Freezing one spin at a time: a lower bound for a C₁₄H₁₄ dication with one hexagon in the Hubbard model

The neutral parent is C₁₄H₁₄, with the SMILES C=CC(C=C)=Cc1cccc(C=C)c1. Its 14 carbons, numbered in that order, have one π orbital each, and the 14 bonds are 1–2–3–4–5, 6–7–…–13, 3–6, 7–14 and 11–14. The Hamiltonian is H = −t Σ hᵢⱼ + U Σ nᵢ↑nᵢ↓, where hᵢⱼ = Σσ (c†ᵢσ cⱼσ + h.c.) hops along a bond. Here t = 1 and U = 2, so energies are in units of t.

We bound E₀, the lowest energy of this finite lattice model with 12 π electrons, from below using only 14×14 matrices.

Bounds are rounded outwards (lower ones down, upper ones up), unless marked “about”. Gaps and percentages come from the printed numbers.

The Hückel levels are ±2.257, ±1.944, ±1.480, ±1.151, ±1, ±0.677 and ±0.395, so 12 free electrons close a shell below a gap of 0.282. Minimizing the one-body part and the interaction separately gives about −17.02. From above, the best determinant found, with Sᶻ = 1, gives −11.829 and a matrix-product state of bond dimension 200 gives E₀ ≤ −12.740, a correlation energy of 0.911.

Every multiplet has a state with six electrons of each spin. Write H = H↑ + H↓, where H↑ has the up spins' one-body terms and half of the interaction. The down electrons don't move in H↑ (a Falicov–Kimball model), so its minimum is found by freezing them on six atoms, raising those by 1, and filling the lowest six levels. H↓ has the same minimum. There are 3,003 patterns, in 1,839 symmetry classes, and all were bounded in interval arithmetic in 0.2 s. These are the lowest eight and the highest two. A bond is cut if just one of its ends holds a frozen electron.

frozen on | equivalent patterns | bonds cut | moving electrons there | energy ≥
{1, 3, 5, 6, 8, 14} | 1 | 9 | 1.35 | −6.7693
{1, 3, 5, 6, 10, 14} | 1 | 9 | 1.37 | −6.7623
{1, 5, 6, 8, 10, 14} | 1 | 10 | 1.33 | −6.7614
{1, 3, 5, 6, 8, 10} | 1 | 9 | 1.38 | −6.7602
{1, 3, 5, 6, 13, 14} | 1 | 8 | 1.35 | −6.7415
{1, 3, 5, 6, 8, 13} | 1 | 8 | 1.36 | −6.7366
{1, 3, 5, 6, 12, 14} | 1 | 9 | 1.38 | −6.7303
{1, 5, 6, 8, 12, 14} | 1 | 10 | 1.34 | −6.7289
{1, 2, 4, 5, 12, 13} | 1 | 3 | not unique | −6.1060
{7, 8, 9, 10, 11, 14} | 1 | 2 | not unique | −6.0560

With {1, 3, 5, 6, 8, 14} frozen, the filled levels are −1.996, −1.507, −1.247, −0.975, −0.618 and −0.425, and the next is 0.445. Before rounding, the filled levels add up to the table's first energy, so E₀ ≥ 2×(−6.7693) = −13.5386. That closes 81% of the distance from −17.02 to the upper bound and leaves 88% of the correlation energy.

Nothing yet makes the frozen and the moving electrons share one density, as the two spins do at Sᶻ = 0 in any multiplet. Adding Σ wᵢ(nᵢ↑ − nᵢ↓) to H↑ and subtracting it from H↓ leaves H unchanged, and keeps the halves mirror images. A moving electron now pays wᵢ and a frozen one −wᵢ. The table gives mean densities per spin and atom for the pattern above, each rounded on its own, and tuned values of w, with w₁ = 0.

equivalent atoms | frozen | moving | trial state | w
1, 5 | 1 | 0.19 | 0.39 | 0
2, 4 | 0 | 0.66 | 0.44 | 0.07
3 | 1 | 0.28 | 0.38 | 0.04
6 | 1 | 0.17 | 0.36 | −0.04
7 | 0 | 0.62 | 0.44 | 0.1
8 | 1 | 0.26 | 0.42 | 0.03
9 | 0 | 0.61 | 0.47 | 0.08
10 | 0 | 0.46 | 0.40 | 0.02
11 | 0 | 0.60 | 0.47 | 0.09
12 | 0 | 0.49 | 0.49 | 0.07
13 | 0 | 0.56 | 0.48 | 0.01
14 | 1 | 0.25 | 0.45 | 0.04

lowest patterns now | bonds cut | filled levels' sum ≥ | Σw over the pattern | energy ≥
{1, 2, 4, 6, 9, 11} | 10 | −6.2677 | 0.27 | −6.5377
{1, 2, 4, 7, 9, 11} | 11 | −6.1274 | 0.41 | −6.5374
{1, 2, 4, 6, 9, 12} | 9 | −6.2853 | 0.25 | −6.5353
{1, 3, 7, 9, 12, 14} | 11 | −6.2037 | 0.33 | −6.5337
{3, 7, 8, 10, 11, 13} | 10 | −6.2434 | 0.29 | −6.5334
{1, 3, 5, 6, 12, 14} | 9 | −6.4228 | 0.11 | −6.5328

So E₀ ≥ 2×(−6.5377) = −13.0754, and the gap shrinks by 58%, to 37% of the correlation energy. For other U and electron numbers N the same steps give:

U | N | a lowest pattern at w = 0 | bonds cut | E₀ ≥ | with tuned w | E₀ ≤ (determinant)
−4 | 12 | {2, 4, 7, 9, 11, 13} | 13 | −32.948 | −32.559 | −30.165
0.5 | 12 | {1, 3, 5, 6, 8, 10} | 9 | −15.994 | −15.799 | −15.700
4 | 12 | {1, 5, 6, 8, 10, 14} | 10 | −11.440 | −10.889 | −8.166
8 | 12 | {1, 5, 10, 12, 13, 14} | 7 | −9.415 | −8.795 | −5.512
16 | 12 | {1, 2, 4, 5, 9, 13} | 5 | −8.189 | −7.590 | −4.448
2 | 10 | {1, 5, 6, 12, 13} | 5 | −13.758 | −13.219 | −11.949
2 | 14 | {1, 3, 5, 7, 9, 11, 13} | 14 | −12.465 | −12.465 | −10.854